Casimir inequalities for a spin-½ Heisenberg strip with four sites, one square and one pentagon per cell

Each cell n ∈ ℤ has spins aₙ, bₙ, cₙ and dₙ of length ½ (ħ = 1), and

H = Σₙ [aₙ·bₙ + aₙ·cₙ + bₙ·dₙ + bₙ·aₙ₊₁ + cₙ·bₙ₊₁ + 2 dₙ·cₙ₊₁].

Bound the ground-state energy per cell, e, in exact rationals by adding angular momenta.

Bounds and percentage ranges are rounded outwards (lower ends down, upper ends up), but a fraction's decimal after ≈ is rounded to the nearest. The gap and percentages come from the printed bounds.

Averaged over n, let x = ⟨aₙ·bₙ⟩, y = ⟨aₙ·cₙ⟩, z = ⟨bₙ·dₙ⟩, u = ⟨bₙ·aₙ₊₁⟩, v = ⟨cₙ·bₙ₊₁⟩ and w = ⟨dₙ·cₙ₊₁⟩, so that e = x + y + z + u + v + 2w. A block here is two groups of spins, with one coupling inside each and one between them. The pairs in a group of total length A add up to [A(A + 1) − Σs(s + 1)]/2, and groups of lengths A ≥ B have a scalar product in [−B(A + 1), AB]. A block's lowest level is a linear inequality on the means, and a linear program combines these.

Single bonds give x ≥ −3/4, y ≥ −3/4, z ≥ −3/4, u ≥ −3/4, v ≥ −3/4 and w ≥ −3/4, so e ≥ −3/4 − 3/4 − 3/4 − 3/4 − 3/4 − 3/2 = −21/4 = −5.25.

Blocks of three spins:
- b₁·(a₁ + a₂) ≥ −½×(1 + 1), so x + u ≥ −1 (the last optimum had −3/2).
- b₂·(c₁ + a₂) ≥ −½×(1 + 1), so x + v ≥ −1 (was −3/2).
- c₂·(d₁ + a₂) ≥ −½×(1 + 1), so y + w ≥ −1 (was −3/2).
- d₁·(b₁ + c₂) ≥ −½×(1 + 1), so z + w ≥ −1 (was −3/2).
- b₂·(c₁ + a₃) ≥ −½×(1 + 1), so u + v ≥ −1 (was −3/2).
Then e = (1/2)(x + u) + (1/2)(x + v) + (y + w) + (z + w) + (1/2)(u + v) ≥ −1/2 − 1/2 − 1 − 1 − 1/2 = −7/2 = −3.5. An optimal point is x = −1/2, y = −1/2, z = −1/2, u = −1/2, v = −1/2, w = −1/2.

Blocks of four spins:
- c₂·(d₁ + a₂ + b₃) ≥ −½×(3/2 + 1), so y + v + w ≥ −5/4 (was −3/2).
Then e = (x + u) + (y + v + w) + (z + w) ≥ −1 − 5/4 − 1 = −13/4 = −3.25. An optimal point is x = −3/4, y = −1/4, z = −1/4, u = −1/4, v = −1/4, w = −3/4. Such blocks of five or six gain nothing in x, y, z, u, v and w alone.

Bring in the uncoupled p = ⟨dₙ·aₙ₊₁⟩, q = ⟨aₙ·aₙ₊₁⟩, r = ⟨aₙ·bₙ₊₁⟩ and t = ⟨dₙ·bₙ₊₂⟩, which must cancel in the end:
- (a₁ + b₁ + a₂)² ≥ 3/4 (spin ½ or more) puts its three pairs' sum at or above (3/4 − 3×3/4)/2, so x + u + q ≥ −3/4.
- With a₂ + b₂ of length 0 or 1, −2 a₁·(a₂ + b₂) + a₂·b₂ is at least 0 − 3/4 = −3/4 or −1 + 1/4 = −3/4, so x − 2q − 2r ≥ −3/4.
- With d₁ + a₂ + b₃ of length ½ or 3/2, 3 c₂·(d₁ + a₂ + b₃) + d₁·a₂ + d₁·b₃ + a₂·b₃ is at least −9/4 − 3/4 = −3 or −15/4 + 3/4 = −3, so 3y + 3v + 3w + p + r + t ≥ −3.
- (b₁ + d₁ + a₂)² ≥ 3/4 (spin ½ or more) puts its three pairs' sum at or above (3/4 − 3×3/4)/2, so z + u + p ≥ −3/4.
- (d₁ + c₂ + b₃)² ≥ 3/4 (spin ½ or more) puts its three pairs' sum at or above (3/4 − 3×3/4)/2, so v + w + t ≥ −3/4.
- With a₂ + b₃ of length 0 or 1, −2 d₁·(a₂ + b₃) + a₂·b₃ is at least 0 − 3/4 = −3/4 or −1 + 1/4 = −3/4, so −2p + r − 2t ≥ −3/4.
Then e = (1/4)(x + u) + (1/2)(x + u + q) + (1/4)(x − 2q − 2r) + (1/4)(3y + 3v + 3w + p + r + t) + (1/4)(y + w) + (1/4)(z + u + p) + (3/4)(z + w) + (1/4)(v + w + t) + (1/4)(−2p + r − 2t) ≥ −1/4 − 3/8 − 3/16 − 3/4 − 1/4 − 3/16 − 3/4 − 3/16 − 3/16 = −25/8 = −3.125. An optimal point is x = −1/4, y = −1/4, z = −1/4, u = −3/4, v = −1/8, w = −3/4, p = 1/4, q = 1/4, r = 0, t = 1/8.

All two-group blocks of up to six among seven consecutive spins (ordered a₁, b₁, c₁, d₁, a₂, …), with 24 unknowns, give e ≥ −99/32 ≈ −3.0938 from 16 inequalities, a separate certificate that is not printed. The uncoupled p, q, r and t were picked with hindsight, by trying subsets of the means in this program's certificate.

From above, take products of blocks in which two groups at full length are coupled to their least total spin. The projection theorem gives the moments, and a bond between blocks has their product. Periods of 1 and 2 cells were searched.
- Single spins, repeated every cell: point a₁, d₁ up and b₁, c₁ down. Then x = −1/4, y = −1/4, z = −1/4, u = −1/4, v = 1/4 and w = −1/4, so e ≤ −5/4 = −1.25.
- Pairs, repeated every cell: couple a₁ with b₁ to a singlet, so that ⟨a₁·b₁⟩ = −3/4; likewise d₁ with c₂. Then x = −3/4, y = 0, z = 0, u = 0, v = 0 and w = −3/4, so e ≤ −9/4 = −2.25.
- Up to five spins, repeated every cell: couple b₁ + c₂ (spin 1) with d₁ + a₂ (spin 1) to a singlet, so that, for example, ⟨b₁·d₁⟩ = −1/2. Then x = 0, y = −1/2, z = −1/2, u = −1/2, v = 0 and w = −1/2, so e ≤ −5/2 = −2.5.

Numerically, locally translation-invariant density matrices on 11 spins certify e ≥ −2.734 (1 s for the best cluster tried), and a matrix-product state of bond dimension 32 certifies e ≤ −2.707 (2 s). The gap between the rational bounds −99/32 (from all two-group blocks) and −5/2 is 0.594, about 22% of |e| ≈ 2.707. By the numerical bounds, the rational lower bound's own error is 60 to 66% of that gap.

The matrix-product state has x = −0.151, y = −0.315, z = −0.313, u = −0.568, v = −0.119, w = −0.621, p = 0.211, q = 0.103, r = 0.040 and t = 0.091 (uncertified). Its excess over −25/8 is the sum of each inequality's slack times its multiplier:

inequality | slack | multiplier | product
x + u ≥ −1 | 0.281 | 1/4 | 0.070
x + u + q ≥ −3/4 | 0.134 | 1/2 | 0.067
x − 2q − 2r ≥ −3/4 | 0.313 | 1/4 | 0.078
3y + 3v + 3w + p + r + t ≥ −3 | 0.177 | 1/4 | 0.044
y + w ≥ −1 | 0.064 | 1/4 | 0.016
z + u + p ≥ −3/4 | 0.080 | 1/4 | 0.020
z + w ≥ −1 | 0.066 | 3/4 | 0.050
v + w + t ≥ −3/4 | 0.101 | 1/4 | 0.025
−2p + r − 2t ≥ −3/4 | 0.186 | 1/4 | 0.047

These products, from the rounded means, add up to 0.417.

With coupling J on the w bonds, e = x + y + z + u + v + Jw. Keep to coupled pairs. Other blocks then matter too:
- c₁·(a₁ + b₂) ≥ −½×(1 + 1), so y + v ≥ −1.
- b₁·(a₁ + d₁ + a₂) ≥ −½×(3/2 + 1), so x + z + u ≥ −5/4.

J | optimal x, y, z, u, v, w | e ≥
0 to 1 | −1/4, −3/4, −3/4, −1/4, −1/4, −1/4 | −9/4 − (1/4)J
1 to 4 | −1/4, −1/4, −1/4, −3/4, −1/4, −3/4 | −7/4 − (3/4)J